Eight particles with a Gaussian well in two dimensions: the lowest level of each permutation symmetry

Eight particles of equal mass move in the two-dimensional continuum at zero total momentum, with H = Σpᵢ²/2m + Σv(rᵢⱼ) over 28 pairs and v(r) = −8 exp(−r²). Units are ħ = m = 1. Functions of their positions are sorted by Young diagrams, from the symmetric [8] to the antisymmetric [1,1,1,1,1,1,1,1]. Bound the bottom E of the spectrum for each diagram with at most four rows. Which orderings follow?

Bounds and ranges are rounded outwards (lower ends down, upper ends up). Gaps come from the printed numbers.

Pairs. At zero total momentum H is the sum over pairs of ap² + v with a = 2/8 (Hall–Post), so an even pair is above that operator's lowest even level, and an odd pair above its lowest odd one (0 if there is none). These are at least −5.428 and −3.141. On average, even pairs outnumber odd ones by the diagram's content, Σ(column − row).
Stars. H is also half the sum, over each choice of a central particle, of the others moving independently around it in ap² + v with a = 1/7 (Lévy-Leblond). They must fill its levels as if each column of the diagram were one kind of fermion. Let Fₙ be the sum of the lowest n states; labels such as 1p count the levels within a partial wave. A column of length n then contributes [(8 − n)Fₙ + nFₙ₋₁]/2. The lowest states are at or above −6.008 (1s), −4.172 (1p ×2) and −2.661 (2s).
diagram | content | even, odd pairs | pairs: E ≥
[8] | 28 | 28, 0 | −152.0
[7,1] | 20 | 24, 4 | −142.9
[6,2] | 14 | 21, 7 | −136.0
[6,1,1] | 12 | 20, 8 | −133.7
[5,3] | 10 | 19, 9 | −131.5
[5,2,1] | 7 | 17.5, 10.5 | −128.0
[5,1,1,1] | 4 | 16, 12 | −124.6
[4,4] | 8 | 18, 10 | −129.2
[4,3,1] | 4 | 16, 12 | −124.6
[4,2,2] | 2 | 15, 13 | −122.3
[4,2,1,1] | 0 | 14, 14 | −120.0
[3,3,2] | 0 | 14, 14 | −120.0
[3,3,1,1] | −2 | 13, 15 | −117.7
[3,2,2,1] | −4 | 12, 16 | −115.4
[2,2,2,2] | −8 | 10, 18 | −110.9
Stars beat pairs for none of these; for [2,2,2,2] they give 4 F₄ + 4 F₃ ≥ −125.5.

Upper bounds come from one determinant for each column, a product that has exactly that symmetry because the columns fill nested sets of oscillator orbitals, the lowest being exp(−r²/2s), filled in the order x, y, xx, xy, …. With Q quanta, their internal kinetic energy is (Q + 7)/2s, and their potential energy is a sum of Talmi integrals Iₖ, the means of v in the densities r²ᵏ exp(−r²/2s). As v is concave in r², any tangent α + λr² lies above it, and that solvable problem bounds E from the same side (envelope theory). The gap to the best lower bound is relative to the size of the lower bound.
diagram | Q | ⟨V⟩ | s | E ≤ | envelope: E ≤ | gap
[8] | 0 | 28I₀ | 0.107 | −151.8 | −148.4 | 0.13%
[7,1] | 1 | 24I₀ + 4I₁ | 0.11 | −142.5 | −138.2 | 0.28%
[6,2] | 2 | (83/4)I₀ + (13/2)I₁ + (3/4)I₂ | 0.114 | −133.4 | −128.2 | 1.9%
[6,1,1] | 2 | 20I₀ + 8I₁ | 0.113 | −133.2 | −128.2 | 0.37%
[5,3] | 3 | (73/4)I₀ + (15/2)I₁ + (9/4)I₂ | 0.117 | −124.5 | −118.3 | 5.3%
[5,2,1] | 3 | 17I₀ + 10I₁ + I₂ | 0.116 | −124.2 | −118.3 | 3.0%
[5,1,1,1] | 4 | (31/2)I₀ + (45/4)I₁ − I₂ + (9/4)I₃ | 0.121 | −116.1 | −108.6 | 6.8%
[4,4] | 4 | (33/2)I₀ + 7I₁ + (9/2)I₂ | 0.12 | −115.9 | −108.6 | 10%
[4,3,1] | 4 | (59/4)I₀ + (21/2)I₁ + (11/4)I₂ | 0.119 | −115.4 | −108.6 | 7.4%
[4,2,2] | 4 | 14I₀ + 12I₁ + 2I₂ | 0.119 | −115.3 | −108.6 | 5.7%
[4,2,1,1] | 5 | (209/16)I₀ + (209/16)I₁ − (21/16)I₂ + (51/16)I₃ | 0.124 | −107.5 | −99.1 | 10%
[3,3,2] | 5 | 12I₀ + 12I₁ + 4I₂ | 0.122 | −106.6 | −99.1 | 11%
[3,3,1,1] | 6 | (91/8)I₀ + (107/8)I₁ − (7/8)I₂ + (33/8)I₃ | 0.127 | −99.2 | −89.7 | 16%
[3,2,2,1] | 6 | (83/8)I₀ + (117/8)I₁ − (3/8)I₂ + (27/8)I₃ | 0.126 | −98.8 | −89.7 | 14%
[2,2,2,2] | 8 | (489/64)I₀ + (255/16)I₁ − (37/32)I₂ + (63/16)I₃ + (105/64)I₄ | 0.135 | −83.1 | −71.6 | 25%

What follows. The bounds order 67 of the 105 pairs of diagrams, through chains of these steps: [8] is below [7,1]; [7,1] is below [6,2] and [6,1,1]; [6,2] and [6,1,1] are below [5,3], [5,2,1], [5,1,1,1], [4,4] and [4,3,1]; [5,3] and [5,2,1] are below [4,2,2], [4,2,1,1], [3,3,2], [3,3,1,1] and [3,2,2,1]; [5,1,1,1] and [4,4] are below [3,2,2,1] and [2,2,2,2]; [4,3,1] and [4,2,2] are below [2,2,2,2]. Among them are [6,1,1] < [5,3] and [6,1,1] < [4,4], where neither diagram comes from the other by moving boxes downwards. The step from [8] to [7,1] costs between 8.90 and 9.50.